The head of the 1 ← 0 band of ²⁰³Tl²⁷Al

For the ³Σ⁻ state of ²⁰³Tl²⁷Al, with electron spin ignored, let ρ = r/(2.654 Å) > 0 be the scaled bond length and z = 1 − 1/ρ. At rotational quantum number J, in cm⁻¹,

H_J = 0.1005(−d²/dρ² + J(J + 1)/ρ²) + V, V = 130800z² − 170000z³ − 145000z⁴ − 629000z⁵ + 6600000z⁶.

The constant B = 0.1005 belongs to the reduced mass 23.816 u. V was fitted to CCSD(T)/def2-TZVPP energies from 2.39 to 3.14 Å (rms error 1 cm⁻¹ about its unrounded minimum) and made to keep a single well outside that range; the rounded numbers define H_J.

Its eigenvalues are E(v, J), v = 0, 1, …. The R branch has lines R(J) = E(1, J + 1) − E(0, J). Find a J at which they stop rising and turn back, and prove it. All claims are about this model, not about experiment.

Bounds, including derived ones, are rounded outwards (lower ones down, upper ones up). Widths come from the rounded bounds, not all of which are printed.

An uncertified grid solution has rotational constants B₀ = 0.1001938 and B₁ = 0.0995762. With m = J + 1 the lines are then near 226.97 + 0.19977m − 0.0006176m², highest at J ≈ 160.7. The centrifugal term −4Dm³, with D = 0.1005²/130800 = 7.72×10⁻⁸, moves this to 144.8, and the grid's own lines peak at J = 140. A proof needs opposite signs for

R(140) − R(139) = E(1, 141) − E(1, 140) − E(0, 140) + E(0, 139),
R(141) − R(140) = E(1, 142) − E(1, 141) − E(0, 141) + E(0, 140).

Upper bounds alone decide neither. Sharp lower bounds up to v = 1 need a rough one on v = 2. Sturm's theorem gives V ≥ 91500(z + 0.004)² − 6 on z < 1. This Kratzer potential has the exact levels 91500·1.004²·(1 − g/n²) − 6, with g = 91500/0.1005 = 910447.761 and n = v + ½ + √(g + (J + ½)²). Hence E(2, 139) ≥ 2390.5 (n = 966.817381), E(2, 140) ≥ 2417.5 (n = 966.962550), E(2, 141) ≥ 2444.7 (n = 967.108735) and E(2, 142) ≥ 2472 (n = 967.255933).

At J = 141, the 2 functions ρ^(1105.3 + k) exp(−1084ρ), k = 0, 1, have Ritz values θ = 2089.217, 2303.662, rounded up. The residuals (H − θᵢ)φᵢ of the Ritz vectors have the Gram matrix

G ≈ [16.82, −5.660; −5.660, 65.42].

The distances to 2444.7 are d = 355.5, 141.0. Lehmann's lower bounds are the eigenvalues of the matrix form of Temple's formula,

θᵢδᵢⱼ − Gᵢⱼ/√(dᵢdⱼ) ≈ [2089.170, 0.025; 0.025, 2303.198],

namely E(0, 141) ≥ 2089.169 and E(1, 141) ≥ 2303.197.

The table's first two rows take their upper bounds from ρ^1105.3 to ρ^1106.3, times exp(−1084ρ), and each later row adds one power at either end. Widths of enclosures are relative to 2B = 0.201, the spacing of lines near the band's origin. Bounds that are not printed are kept to 7 decimals. Lehmann's times leave out optimizing the Kratzer potential and the exponents.

lower bounds | width of E(0, 141) | width of E(1, 141) | R(140) − R(139) | R(141) − R(140) | time
Kratzer | 8460% | 22300% | [−62, 62] | [−62, 62] | 200 ms
Lehmann, 2 functions | 24% | 231% | [−0.6, 0.6] | [−0.6, 0.6] | 20 ms
Lehmann, 4 functions | 0.12% | 224% | [−0.46, 0.46] | [−0.46, 0.46] | 20 ms
Lehmann, 6 functions | 0.014% | 0.24% | [0.0002, 0.0013] | [−0.0015, −0.0004] | 30 ms
Lehmann, 8 functions | 5.0×10⁻⁵% | 0.0087% | [0.000721, 0.000754] | [−0.000950, −0.000911] | 30 ms
Lehmann, 10 functions | 5.0×10⁻⁵% | 0.00020% | [0.0007380, 0.0007390] | [−0.0009296, −0.0009285] | 40 ms

Both signs are first decided with 6 functions. The last row gives

J | E(0, J) | E(1, J + 1) | R(J)
139 | [2034.6160861, 2034.6160862] | [2276.3623904, 2276.3623908] | [241.7463042, 241.7463047]
140 | [2061.8127186, 2061.8127187] | [2303.5597614, 2303.5597618] | [241.7470427, 241.7470432]
141 | [2089.1911096, 2089.1911097] | [2330.9372233, 2330.9372238] | [241.7461136, 241.7461142]

So the R branch of ²⁰³Tl²⁷Al turns back at J = 140, about 14.8 cm⁻¹ above the band's origin. The rigid estimate 160.7 is 21 lines too late, and the corrected one, 144.8, is 5 lines too late.

Gaps and ratios use the printed bounds unless stated. Intermediate decimals and uncertified values are each rounded from full precision.